Weighted clusters for a compass-type model on a four-coordinated tetragonal net, K = (1, 1)

Spins 1/2 with Pauli matrices σ = (X, Y, Z) sit on an infinite four-coordinated tetragonal net. Its 3D cell has four sites (A1 to A4), and A4(0,0,1) is A4 shifted by (0,0,1) cells. Each cell's eight bonds form two symmetry classes:
class 1, K₁ = 1: x-bonds A1–A2, A1–A3, A2–A4, A3–A4(0,0,1) (making chains)
class 2, K₂ = 1: y-bonds A1–A2(0,−1,−1), A3–A4(0,−1,1); z-bonds A1–A3(1,0,0), A2–A4(1,0,−1) (making chains)
H = Σ K σᵞᵢσᵞⱼ counts each bond once. Here γ is the bond's own axis. Bound the ground-state energy per site, e.

Bounds are rounded outwards (lower ones down, upper ones up). Gaps and percentages come from the printed numbers.

Let k₁, k₂ be the means of ⟨σᵞσᵞ⟩ over each class. Then e = k₁ + k₂. A symmetry that permutes the bonds' axes permutes X, Y and Z with them, by a rotation that includes time reversal if the permutation is odd. A site's half of its bonds splits by axis into anticommuting sums, with norms (1, 0.5, 0.5) at A1. Their squares add, so e ≥ −√(1² + 0.5² + 0.5²) ≥ −1.2248.

Any state bounds e from above. These repeat a unit along the given cell vectors, perhaps with commuting or disjoint gates on top, so that interval arithmetic can evaluate them on the infinite lattice.
optimized unit | repeated by | e ≤
four unentangled spins | (1,0,0) (0,1,0) (0,0,1) | −1 + 10⁻⁶
four spins with 8 commuting gates exp(−iθSᶻSᶻ), one a bond, in local axes | (1,0,0) (0,1,0) (0,0,1) | −1.1211
one 16-site cluster | (2,0,−1) (0,2,1) (0,0,1) | −1.0541
one 16-site cluster joined by four 4-site gates | (2,0,−1) (0,2,1) (0,0,1) | −1.1155

For Anderson's cluster bound, spread one cell's total couplings, 4 for k₁ and 4 for k₂, over the matching terms in a cluster, to make an operator W. Averaged over its symmetry copies, ⟨W⟩ = 4e in the ground state, so e ≥ λ/4 for its lowest eigenvalue λ. The weights can be tuned, and other terms added with weights that cancel over equivalent places, since neither changes that average. These are five of 36 clusters tried with tuned weights, each the best trade-off of bound and simplicity in its size range, except III, picked as a weaker contrast:
I, A1 with its four neighbours: A1, A2, A3, A3(1,0,0), A2(0,−1,−1)
II, a class-1 bond with its six neighbours: A1, A2, A3, A4, A3(1,0,0), A4(1,0,−1), A1(0,1,1), A2(0,−1,−1)
III, an octagon: A1, A2, A4, A2(−1,0,1), A4(−1,0,1), A3(−1,0,0), A1(−1,0,0), A3
IV, A1 with its four neighbours and six further sites: A1, A2, A3, A3(1,0,0), A2(0,−1,−1), A4, A4(0,0,1), A4(1,0,−1), A4(0,−1,1), A1(−1,0,0), A1(0,1,1)
V, a class-1 bond with its six neighbours and four further sites: A1, A2, A3, A4, A3(1,0,0), A4(1,0,−1), A1(0,1,1), A2(0,−1,−1), A3(0,0,−1), A4(0,0,1), A1(−1,0,0), A2(−1,0,1)

The table has certified lower bounds on e, with the number of free weights in brackets. The gap is from a row's best bound to the best trial state's energy, relative to that energy's magnitude, 1.1211.
cluster | sites | bonds by class | equal weights | tuned weights | added pair terms | added four-site terms | gap | seconds
I | 5 | 2+2 | −1.2248 | none free | none free | none free | 9.2% | <0.1
II | 8 | 3+4 | −1.1848 | −1.1627 (2) | −1.1627 (14) | not run | 3.7% | 0.3
III | 8 | 6+2 | −1.5352 | −1.4143 (1) | −1.4143 (4) | none free | 26% | 0.7
IV | 11 | 4+6 | −1.1686 | −1.1442 (3) | −1.1442 (36) | not run | 2.1% | 3
V | 12 | 5+6 | −1.2147 | −1.1534 (4) | −1.1410 (55) | not run | 1.8% | 25
On V, tuned weights close 65% of the gap from −1.2147 and added pair terms 13%. The 5 sites of I beat the 8 of III by 0.1895.

Number the sites of IV from 1 to 11. Each row's terms share its weight evenly.
for | terms | equal weight | mean in a ground state of that W | tuned weight
k₁ | 1–2, 1–3 | 2 | −0.783 | 3.6
k₁ | 2–6, 3–7 | 2 | −0.878 | 0.4
k₂ | 1–4, 1–5 | 4/3 | −0.352 | 2
k₂ | 2–8, 3–9 | 4/3 | −0.331 | 1
k₂ | 2–11, 3–10 | 4/3 | −0.331 | 1
Equal weights let k₁ be −0.878 on 2–6 but −0.783 on the equivalent 1–2. Tuning gives these two terms the weights 0.20 and 1.8, and both means become −0.828 in a mixture of the tuned W's lowest states. With these rounded weights, interval Cholesky factorization proves W ≥ −4.5766, so e ≥ −1.1442.

The best lower bound is the table's entry for V with added pair terms, whose certificate isn't printed. So −1.1410 ≤ e ≤ −1.1211, which is 0.1211 to 0.1410 below the unentangled state's −1. Diagonalizing 16 sites with periods (1,1,0) (1,−1,−1) (0,0,2) gives an uncertified −1.1261.
uncertified mean | optimum of cluster V | best trial state | difference × coefficient in e
k₁ | −0.8319 | −0.8866 | −0.0547
k₂ | −0.3091 | −0.2345 | 0.0746
The last column adds up to 0.0199, which is cluster V's gap.

Retuning cluster IV, without added terms, at other values of K₂ gives these bounds, beside its uncertified means:
K₂ | e ≥ | k₁ | k₂
0.25 | −1.0080 | −0.99 | −0.06
0.5 | −1.0327 | −0.96 | −0.14
0.75 | −1.0771 | −0.91 | −0.22
1.25 | −1.2350 | −0.72 | −0.41
1.5 | −1.3473 | −0.62 | −0.49
2 | −1.6181 | −0.45 | −0.59
Used as a trial state at another K₂, the original ground state has energy e + (k₂)(K₂ − 1), which can't be below that row's bound. Since e ≤ −1.1211, K₂ = 1.5 gives k₂ ≥ (−1.3473 + 1.1211)/0.5 ≥ −0.453 and K₂ = 0.5 gives k₂ ≤ (−1.0327 + 1.1211)/(−0.5) ≤ −0.176.